Ground state of a quantum tree with three Dirichlet ends

The wires are AC, BD, BE, FG, FH, GJ, IK, JL, JM, IO of length 1; AB, EF, GI, AO, EO of length 2. On each, the Hamiltonian is −d²/dx². At an end marked O, ψ = 0. At the vertices A to M, ψ is continuous and its outgoing slopes add up to zero. Bound the lowest level λ₁.

Bounds are rounded outwards (lower ones down, upper ones up), and the tabulated energies are rounded up. Gaps come from the printed bounds.

The total length is 20, and cutting AC, BD, FH, GJ, IK, JL or JM would isolate a part from O, so rearrangement onto an interval with one free end gives λ₁ ≥ π²/1600 ≥ 0.00616.

The torsion function w solves −w″ = 1. Its vertex values, named after the vertices, obey Σ(own − neighbour's)/ℓ = Σℓ/2, summed over a vertex's wires, of lengths ℓ:

4A − B − 2C = 5
−A + 5B − 2D − 2E = 4
−2A + 2C = 1
−2B + 2D = 1
−2B + 4E − F = 5
−E + 5F − 2G − 2H = 4
−2F + 5G − I − 2J = 4
−2F + 2H = 1
−G + 5I − 2K = 4
−2G + 6J − 2L − 2M = 3
−2I + 2K = 1
−2J + 2L = 1
−2J + 2M = 1

So (A, B, C, D, E, F, G, H, I, J, K, L, M) = (480, 648, 506, 674, 602, 852, 847, 878, 369, 977, 395, 1003, 1003)/52.

wire | ℓ | w, with x from the first end | maximum | ∫w | ∫w²
AB | 2 | 120/13 + 34x/13 − x²/2 | 162/13 at B | 872/39 | 251.7
AC | 1 | 120/13 + x − x²/2 | 253/26 at C | 373/39 | 91.5
BD | 1 | 162/13 + x − x²/2 | 337/26 at D | 499/39 | 163.7
BE | 1 | 162/13 − 5x/13 − x²/2 | 162/13 at B | 472/39 | 146.5
EF | 2 | 301/26 + 177x/52 − x²/2 | 213/13 at F | 28.63 | 413.7
FG | 1 | 213/13 + 21x/52 − x²/2 | 16.47 at x = 21/52 | 16.42 | 269.6
FH | 1 | 213/13 + x − x²/2 | 439/26 at H | 652/39 | 279.5
GI | 2 | 847/52 − 187x/52 − x²/2 | 16.29 at G | 938/39 | 303.4
GJ | 1 | 847/52 + 3x − x²/2 | 18.79 at J | 17.62 | 311.0
IK | 1 | 369/52 + x − x²/2 | 7.596 at K | 7.43 | 55.2
JL | 1 | 977/52 + x − x²/2 | 19.29 at L | 19.12 | 365.7
JM | 1 | 977/52 + x − x²/2 | 19.29 at M | 19.12 | 365.7
AO | 2 | 120/13 − 47x/13 − x²/2 | 120/13 at A | 386/39 | 63.2
EO | 2 | 301/26 − 249x/52 − x²/2 | 301/26 at E | 12.24 | 97.3
IO | 1 | 369/52 − 343x/52 − x²/2 | 7.096 at I | 3.63 | 17.4

For a positive function, the least value of −w″/w is a lower bound (Barta), so λ₁ ≥ 1/max w ≥ 0.05184. As a trial state, w gives λ₁ ≤ ∫w/∫w² ≈ 231.7/3195, at most 0.07252.

Grounding one more vertex (ψ = 0 there) gives a lowest level of at most λ₂. The new torsion function peaks at 71/4 for A, 311/20 for B, 18.35 for C, 745/44 for D, 27/2 for E, 15/2 for F, 8.758 for G, 11.07 for H, 72/5 for I, 9.852 for J, 16.86 for K, 10.61 for L and 10.61 for M. With F grounded it has A = 13/2, B = 7, C = 7, D = 15/2, E = 19/4, G = 4, H = 1/2, I = 3, J = 13/2, K = 7/2, L = 7, M = 7 and peaks at D, so Barta gives λ₂ ≥ 0.133.

With more digits, the energy of w is 231.7051/3195.224 ≈ 0.0725161, and its variance is 20/3195.224 − 0.0725161² ≈ 0.00100076. Temple's bound is 0.0725161 − 0.00100076/(0.133 − 0.0725161), so λ₁ ≥ 0.05597, above Barta's 0.05184. Each further step solves −v″ = w and replaces w by v. The table gives its energy and variance, and Temple's bound both with λ₂ ≥ 0.133 and with λ₂ ≥ 0.17, which an exact count of levels proves.

step | upper | variance | lower, with 0.133 | with 0.17 | smaller gap/upper | time so far
1 | 0.07252 | 0.0010008 | 0.05597 | 0.06225 | 14% | <1 ms
2 | 0.07008 | 4.1×10⁻⁵ | 0.06942 | 0.06966 | 0.60% | 2 ms
3 | 0.069761 | 6.3×10⁻⁶ | 0.069661 | 0.069698 | 0.090% | 4 ms
4 | 0.0697092 | 1.04×10⁻⁶ | 0.069692 | 0.069698 | 0.016% | 7 ms